Two-sided bounds on the three lowest Pᵉ levels of charges −2, −3, +6 with masses 10, 1, ∞

Particles 1, 2 and 3 have charges −2, −3, +6 and masses 10, 1, ∞, and move in continuous space. With ħ = 1,
H = p₁²/20 + p₂²/2 − 12/r₁ − 18/r₂ + 6/r₁₂,
where r₁ and r₂ are measured from particle 3.
The Pᵉ sector has L = 1 and even parity. It has no s orbitals, so its continuum starts at E∞ = −180, the 2p energy of the pair (1, 3). Enclose its lowest levels E₁ ≤ E₂ ≤ E₃, relative to the binding energies Bₖ = E∞ − Eₖ.

Bounds and the final ranges are rounded outwards (lower ends down, upper ends up). Gaps, shortfalls and percentages come from the printed numbers, unless stated otherwise.

Dropping the repulsion. Removing the positive term 6/r₁₂ lowers every level and leaves the hydrogenic energies −720/n₁² − 162/n₂², of which those with both particles above 2p lie in the continuum. So E₁ ≥ −220.50 (2p2p), E₂ ≥ −198.00 (2p3p), E₃ ≥ −190.13 (2p4p) and E₄ ≥ −186.48 (2p5p). Particle 1's orbital is named first, and the two are coupled to L = 1. The radial functions begin 2p ∝ r₁ exp(−60r₁), 2p ∝ r₂ exp(−9r₂), 3p ∝ r₂(1 − 3r₂) exp(−6r₂), 4p ∝ r₂(1 − 4.5r₂ + 4.05r₂²) exp(−4.5r₂) and 5p ∝ r₂(1 − 5.4r₂ + 7.776r₂² − 3.11r₂³) exp(−3.6r₂).

Bazley's projection. Part of the repulsion can be put back: summed over the lowest j of these states, Cauchy–Schwarz gives 1/r₁₂ ≥ Σ |m⟩(D⁻¹)ₘₙ⟨n| with Dₘₙ = ⟨m|r₁₂|n⟩. For 2p2p, 2p3p, 2p4p and 2p5p,
D ≈ [0.281, −0.0974, −0.0406, −0.0245; −0.0974, 0.696, −0.208, −0.0853; −0.0406, −0.208, 1.28, −0.354; −0.0245, −0.0853, −0.354, 2.03],
6D⁻¹ ≈ [22.9, 3.75, 1.53, 0.702; 3.75, 9.82, 1.94, 0.795; 1.53, 1.94, 5.34, 1.03; 0.702, 0.795, 1.03, 3.18],
whose diagonal keeps 87%, 83%, 80% and 74% of their mean repulsions 26.4, 11.8, 6.68 and 4.29. Adding such a matrix, unrounded, to the j energies and diagonalizing gives the bounds below, for some of the j tried. States left out keep their energies, and are named in brackets where they set a bound.
j | up to | E₁ ≥ | E₂ ≥ | E₃ ≥ | E₄ ≥
1 | 2p2p | −199.19 | −198.00 (2p3p) | −190.13 (2p4p) | −186.48 (2p5p)
2 | 2p3p | −199.07 | −190.13 (2p4p) | −187.98 | −186.48 (2p5p)
3 | 2p4p | −199.01 | −188.39 | −186.48 (2p5p) | −184.50 (2p6p)
4 | 2p5p | −198.97 | −188.39 | −184.68 | −184.50 (2p6p)
5 | 2p6p | −198.96 | −188.38 | −184.68 | −183.31 (2p7p)
6 | 2p7p | −198.94 | −188.37 | −184.68 | −182.97
13 | 2p14p | −198.92 | −188.36 | −184.67 | −182.97

Temple and Lehmann. Take the bound on E₄ as ρ = −182.97. No level lies between E₃ and ρ, so (H − E₃)(H + 182.97) ≥ 0. Any ψ with ⟨H⟩ < −182.97 and variance σ² then gives E₃ ≥ ⟨H⟩ − σ²/(−182.97 − ⟨H⟩). Temple's bound uses the third Rayleigh–Ritz function, and Lehmann's the function that maximizes the right-hand side, among
ψ = AP(Ω) exp(−60r₁ − 3r₂) + AP(Ω − 1) exp(−60r₁ − 14r₂) + AP(Ω − 2) exp(−60r₁ − 62r₂),
where wⱼ = xⱼ + iyⱼ, A = w₁z₂ − z₁w₂, and each P(n) is any polynomial of degree n in r₁, r₂, r₁₂ (absent for n < 0). For φ = A exp(−60r₁ − 3r₂), with θᵢ the angle at particle i,
Hφ/φ ≈ −184.5 − 12/r₂ + 6/r₁₂,
[H, r₁₂]φ/φ ≈ −2.2/r₁₂ + 6 cos θ₁ + 3 cos θ₂,
so a factor 1 + 2.73r₁₂ cancels φ's pole at r₁₂ = 0. The table gives the Ritz upper bound, that function's variance, the two lower bounds, and the gap from Lehmann to Ritz.
Ω | terms | Ritz | σ² | Temple | Lehmann | gap/B₃ | seconds
1 | 5 | −154.7 | 4020 | – | – | – | 0.01
2 | 15 | −184.524 | 0.0971 | −184.587 | −184.561 | 0.0082 | 0.03
3 | 34 | −184.5247 | 0.0161 | −184.536 | −184.5321 | 0.0016 | 0.06
4 | 65 | −184.524758 | 5.784e-4 | −184.52514 | −184.52501 | 5.6e-5 | 0.1
5 | 111 | −184.524759 | 1.58e-4 | −184.52487 | −184.524817 | 1.3e-5 | 0.3
6 | 175 | −184.5247593 | 2.26e-5 | −184.524774 | −184.5247684 | 2.0e-6 | 1
7 | 260 | −184.52475937 | 4.66e-6 | −184.5247624 | −184.5247613 | 4.3e-7 | 4
Up to Ω = 1 the Ritz value exceeds −182.97, so no lower bound is given. Interval arithmetic certifies −184.5247613 ≤ E₃ ≤ −184.52475937, and the upper bound gives the scale B₃ ≈ 4.525.

A certificate of 10 terms:
ψ = (1 − 3r₂ + 1.8r₂²) A exp(−60r₁ − 3r₂) + (−2r₂ + 2r₁₂ − 12r₂² − 17r₁r₂ + 15r₂r₁₂ + 18r₁r₁₂ − 6.2r₁₂²) A exp(−60r₁ − 14r₂)
has ⟨H⟩ ≈ −184.5239 and σ² ≈ 0.0370. Subtracting 0.0370/1.5539 gives E₃ ≥ −184.548, which is 0.0051 B₃ short of the upper bound. Refitting without each term in turn, with unrounded coefficients, multiplies the shortfall by 130, 150, 170, 2.9, 3.1, 1.9, 1.6, 1.6, 1.7, 1.3.

Lehmann's bound on E₃ at Ω = 5, with other proved values of ρ, each rounded down, and its shortfall from the upper bound −184.52475937:
level that ρ bounds, and how | ρ | E₃ ≥ | shortfall/B₃
E₄, Bazley, j = 3 | −184.5 | −184.5284 | 8.0e-4
E₄, as above | −182.97 | −184.524817 | 1.3e-5
Lehmann's method can also skip a level. Bazley gives E₅ ≥ −182.06, and if (H − E)(H + 182.06) is negative on a two-dimensional space, then two levels lie in between, so E₃ > E. At Ω = 5 that gives E₃ ≥ −184.524796, and cuts the shortfall from 1.3e-5 to 8.1e-6 B₃.

Level 2. The lower bound on E₃, rounded down, now serves as ρ = −184.53, with
ψ = AP(Ω) exp(−60r₁ − 5.2r₂) + AP(Ω − 1) exp(−60r₁ − 14r₂) + AP(Ω − 2) exp(−60r₁ − 37r₂). Its first term has Hφ/φ ≈ −193.52 − 7.6/r₂ + 6/r₁₂.
Ω | terms | Ritz | σ² | Temple | Lehmann | gap/B₂ | seconds
1 | 5 | −187.13 | 46.4 | −205 | −195.2 | 1.0 | 0.02
2 | 15 | −188.022 | 4.86 | −189.5 | −188.121 | 0.012 | 0.04
3 | 34 | −188.0580 | 0.218 | −188.120 | −188.0624 | 5.5e-4 | 0.1
4 | 65 | −188.05892 | 0.00518 | −188.0604 | −188.05911 | 2.4e-5 | 0.3
5 | 111 | −188.058936 | 1.98e-4 | −188.058993 | −188.058965 | 3.6e-6 | 0.7
6 | 175 | −188.05893632 | 2.254e-5 | −188.0589428 | −188.0589412 | 6.1e-7 | 1
7 | 260 | −188.05893633 | 5.10e-6 | −188.0589378 | −188.0589375 | 1.5e-7 | 3
At Ω = 2, by the unrounded values, Lehmann gives up about 0.040 in ⟨H⟩ to cut σ² from 4.86 to 0.476. So −188.0589375 ≤ E₂ ≤ −188.05893633, and the upper bound gives the scale B₂ ≈ 8.059.

A certificate of 9 terms:
ψ = (1 − 1.3r₂ − 6r₁r₂ + 6r₁r₁₂ − 2.9r₂³ + 5.3r₁r₂² − 5.3r₁r₁₂²) A exp(−60r₁ − 5.2r₂) + (−2.1r₂ + 2.4r₁₂) A exp(−60r₁ − 14r₂)
has ⟨H⟩ ≈ −188.0505 and σ² ≈ 0.126. Subtracting 0.126/3.5205 gives E₂ ≥ −188.087, which is 0.0035 B₂ short of the upper bound. Refitted without each term in turn, the shortfall grows by factors of 97, 27, 2.1, 2.1, 350, 1.9, 1.9, 5.2, 10.

What mattered for E₂. With the space at Ω = 5 restricted in one way at a time, the unrounded bounds lie this far from the unrounded Ritz value at Ω = 7, in units of B₂:
restriction | terms | Ritz above | Lehmann below
full space | 111 | 2.3e-8 | 3.5e-6
without exp(−60r₁ − 14r₂) | 76 | 2.2e-6 | 1.3e-4
without exp(−60r₁ − 37r₂) | 91 | 6.8e-8 | 6.4e-6
no r₁₂ in P | 46 | 7.8e-4 | 0.0096
even powers of r₁₂ in P | 69 | 2.0e-5 | 0.0049
P linear in r₁₂ | 77 | 1.8e-6 | 4.5e-4
P quadratic in r₁₂ | 96 | 3.4e-8 | 9.5e-6
exact cusps for each exponential | 69 | 3.1e-7 | 3.9e-5

Level 1. The lower bound on E₂, rounded down, now serves as ρ = −188.1, with
ψ = AP(Ω) exp(−60r₁ − 10r₂) + AP(Ω − 1) exp(−60r₁ − 19r₂) + AP(Ω − 2) exp(−60r₁ − 37r₂). Its first term has Hφ/φ ≈ −230 + 2/r₂ + 6/r₁₂.
Ω | terms | Ritz | σ² | Temple | Lehmann | gap/B₁ | seconds
0 | 1 | −190.75 | 471 | −369 | −369 | 9.8 | 0.02
1 | 5 | −197.59 | 77.2 | −205.8 | −199.3 | 0.094 | 0.02
2 | 15 | −198.171 | 9.92 | −199.16 | −198.228 | 0.0031 | 0.03
3 | 34 | −198.2004 | 0.508 | −198.251 | −198.2023 | 1.0e-4 | 0.1
4 | 65 | −198.201355 | 0.0162 | −198.2030 | −198.201442 | 4.8e-6 | 0.3
5 | 111 | −198.2013759 | 5.01e-4 | −198.201426 | −198.201388 | 6.6e-7 | 0.6
6 | 175 | −198.20137639 | 4.64e-5 | −198.2013810 | −198.2013793 | 1.6e-7 | 2
At Ω = 2, by the unrounded values, Lehmann gives up about 0.067 in ⟨H⟩ to cut σ² from 9.92 to 1.23. So −198.2013793 ≤ E₁ ≤ −198.20137639, and the upper bound gives the scale B₁ ≈ 18.20.

A certificate of 8 terms:
ψ = (r₂ + 0.093r₁₂ − 1.5r₂² − 1.2r₁r₂ + 1.2r₁r₁₂ + 3.9r₂³) A exp(−60r₁ − 10r₂) + (0.1 + 0.12r₁₂) A exp(−60r₁ − 19r₂)
has ⟨H⟩ ≈ −198.1739 and σ² ≈ 0.549. Subtracting 0.549/10.0739 gives E₁ ≥ −198.229, which is 0.0015 B₁ short of the upper bound. Refitted without each term in turn, the shortfall grows by factors of 130, 2.6, 11, 2.0, 2.0, 26, 170, 1.9.

Uncertified moments of three trial functions for E₁, where a cusp is the mean logarithmic slope of ψ/A at contact:
function | Ritz, Ω = 2 | Lehmann, Ω = 2 | Ritz, Ω = 6
⟨r₁⟩ | 0.04173 | 0.04174 | 0.04173
⟨r₂⟩ | 0.4038 | 0.3831 | 0.4112
⟨r₁₂⟩ | 0.4067 | 0.3861 | 0.4141
⟨1/r₁₂⟩ | 3.038 | 3.170 | 3.011
cusp in r₁ (Kato's value: −60) | −60.01 | −60.01 | −60.00
cusp in r₂ (Kato's value: −9) | 15.76 | −8.354 | −8.939
cusp in r₁₂ (Kato's value: 2.727) | 2.49 | 2.38 | 2.70

Bazley's slack. At j = 13, with an eigenvector of about 0.943 2p2p − 0.325 2p3p − 0.063 2p4p − 0.030 2p5p + …, the bound E₁ ≥ −198.92 falls short of the best upper bound by 0.039 B₁. By the unrounded bounds, adding the single state 3p3p recovers 0.0074% of the shortfall, 3d3d 1.9%, 3p4p 0.0014%, 3d4d 0.21% and 4d3d 0.25%. Adding 4p3p recovers under 0.001%. These gains needn't add, and these states together recover 2.7%.

What follows. Far out, particle 2 feels −12/r, so B = 72/ν² defines an effective quantum number ν. The last 3 columns show how far each lower bound falls short of the best upper one, divided by that level's scale.
k | Bₖ | ν | no repulsion | Bazley | Lehmann
1 | 18.20137639 to 18.20137930 | 1.988 to 1.989 | 1.2 | 0.039 | 1.6e-7
2 | 8.05893633 to 8.05893750 | 2.989 to 2.990 | 1.2 | 0.037 | 1.5e-7
3 | 4.52475937 to 4.52476130 | 3.989 to 3.990 | 1.2 | 0.032 | 4.3e-7